The saturation field of the spin-½ XXZ J₁–J₂ chain

Each site n ∈ ℤ has a spin Sₙ of length ½ (ħ = 1), and

H = H₀ − h Sᶻ_total, with H₀ = Σₙ [SˣₙSˣₙ₊₁ + SʸₙSʸₙ₊₁ + 0.25 SᶻₙSᶻₙ₊₁ + 1.5 (SˣₙSˣₙ₊₂ + SʸₙSʸₙ₊₂) + 0.375 SᶻₙSᶻₙ₊₂].

Bracket h_sat, the least h at which the polarized state is a ground state.

Upper bounds are rounded up, after adding a tiny safety margin.

The polarized state has ⟨H₀⟩ = 0.25 × 1/4 + 0.375 × 1/4 = 0.15625 per site. A magnon (one spin lowered by a step) of momentum k costs h + T(k), with T(k) = −0.625 + cos k + 1.5 cos 2k.

With u = cos k, h + T = h + 3u² + u − 2.125. This is h + 1.875 at k = 0 and h − 0.125 at k = π. Over all k, the largest root in h occurs at cos k = −1/6. Below it a magnon lowers the energy, so h_sat ≥ h₁ = 53/24 ≈ 2.20833, where h + T = 3(u + 1/6)².

For each spin let ν = ½ − Sᶻ and β = S⁺. Then, summing the quadratic form over sites, H = const + β†(h + T)β + V, with

V = Σₙ [0.25 νₙνₙ₊₁ + 0.375 νₙνₙ₊₂].

At h = 53/24, with |A|² = A†A, β†(h + T)β = Σₙ [(1/12) |3S⁺ₙ + S⁺ₙ₊₁ + 3S⁺ₙ₊₂|²]. Every part is nonnegative at h₁, so h_sat = h₁ exactly.

For comparison, H is the sum of the translates of

K = (1/2) (Sˣ₁Sˣ₂ + Sʸ₁Sʸ₂ + Sˣ₂Sˣ₃ + Sʸ₂Sʸ₃) + (1/8) (Sᶻ₁Sᶻ₂ + Sᶻ₂Sᶻ₃) + (3/2) (Sˣ₁Sˣ₃ + Sʸ₁Sʸ₃) + (3/8) Sᶻ₁Sᶻ₃ − h[(1/3) (Sᶻ₁ + Sᶻ₂ + Sᶻ₃)],

whose polarized state lies below all its states with 1, 2 and 3 magnons beyond h ≈ 3.00000, 1.500 and 0.000, so h_sat ≤ 3.00001. Adding to K the best terms that cancel between translates gives 2.20834.

With coupling g on SᶻₙSᶻₙ₊₂, the cluster S₁…S₅ confirms each h₁ as h_sat to 0.00001:

g | h₁ | reached at
−0.375 | 35/24 ≈ 1.4583 | cos k = −1/6
0.1875 | 97/48 ≈ 2.0208 | cos k = −1/6
0.5625 | 115/48 ≈ 2.3958 | cos k = −1/6
0.75 | 31/12 | cos k = −1/6
1.125 | 71/24 ≈ 2.9583 | cos k = −1/6
1.5 | 10/3 | cos k = −1/6